Levels of a potential that changes its power, bounded by its classical partition function

In the continuum in three dimensions, H = −∇² + V(r) (ħ = 1, mass ½), with V(r) = 0.5r²/(1 + r). Bound the lowest level E for ℓ = 0, 1, 2, 4, 5, 6 and 9, from integrals of the Boltzmann factor e^(−tV). Errors, in brackets, are relative to the kinetic energy.

Bounds are rounded outwards (lower ones down, upper ones up). Errors come from the printed numbers, unless stated otherwise.

Dividing out r^ℓ makes each of these levels a ground state in D = 3 + 2ℓ dimensions. There the classical partition function is Z = cJ/t^(D/2), with J = ∫r^(D−1) e^(−tV) dr and c = 2^(1−D)/Γ(D/2). Golden–Thompson gives e^(−tE) ≤ Z for every t (Symanzik's bound). One can instead bound the kinetic energy by the density's entropy (log-Sobolev), and then use Gibbs' variational principle. That raises the bound to E ≥ (D ln(e/2) − ln Z)/t, which is exact for an oscillator. For comparison, Hardy's inequality gives E ≥ min[V + 0.25(D − 2)²/r²]. From above, ψ = e^(−tV/2) has the energy ⟨V⟩ + 0.25t²⟨V′²⟩, where V′ = 0.5r(2 + r)/(1 + r)². Integrals are enclosed in interval arithmetic, and errors are measured from the middle of a validated node count's interval.

For ℓ = 0, D = 3, c = 1/(2√π) and 1.1551 < E < 1.1552, with a kinetic energy near 0.455.
- Hardy's inequality gives the minimum of V + 0.25/r², at r ≈ 1.1, so E ≥ 0.494 (145%).
- Symanzik, at t = 4.2: J ≈ 0.7059 and ln Z ≈ −3.766, so E ≥ 0.896 (57%).
- Log-Sobolev, at t = 3.3: J ≈ 1.2248, so tE is at least about 0.9206 + 2.8536, and E ≥ 1.143 (2.7%). Numerically, Gibbs' step causes 80% of the unrounded error.
- The trial state, at t = 3.2: ⟨V⟩ ≈ 0.7283 and ⟨V′²⟩ ≈ 0.183299, so E ≤ 1.198 (9.4%).

The log-Sobolev bound in the other sectors:
ℓ | c | t | J | ln Z | lower
1 | 1/(12√π) | 3.7 | 4.1126 | −4.9140 | 1.742 (2.1%)
2 | 1/(120√π) | 4.1 | 22.423 | −7.1882 | 2.277 (1.6%)
4 | 1/(30240√π) | 4.6 | 2502.0 | −11.4577 | 3.224 (1.2%)
5 | 1/(665280√π) | 4.9 | 32288 | −13.9279 | 3.656 (1.1%)
6 | 1/(17297280√π) | 5.1 | 605930 | −16.1432 | 4.067 (0.96%)
9 | 1/(670442572800√π) | 5.6 | 1.1596×10¹⁰ | −22.7187 | 5.207 (0.71%)

The other two lower bounds, the trial state's upper bound, and the true level with its uncertified kinetic energy:
ℓ | Hardy | Symanzik | trial state | E between | ⟨T⟩
1 | 1.220 (80%) | 1.374 (57%) | 1.805 (7.3%) | 1.7560 and 1.7561 | 0.674
2 | 1.819 (55%) | 1.803 (57%) | 2.341 (5.8%) | 2.2908 and 2.2909 | 0.863
4 | 2.83 (34%) | 2.56 (57%) | 3.288 (4.2%) | 3.2383 and 3.2384 | 1.19
5 | 3.29 (28%) | 2.91 (57%) | 3.719 (3.6%) | 3.6701 and 3.6702 | 1.34
6 | 3.72 (24%) | 3.25 (56%) | 4.129 (3.2%) | 4.0811 and 4.0812 | 1.48
9 | 4.90 (17%) | 4.17 (56%) | 5.265 (2.4%) | 5.2202 and 5.2203 | 1.87

Hardy beats Symanzik for ℓ = 2, 4, 5, 6 and 9, but never beats log-Sobolev here.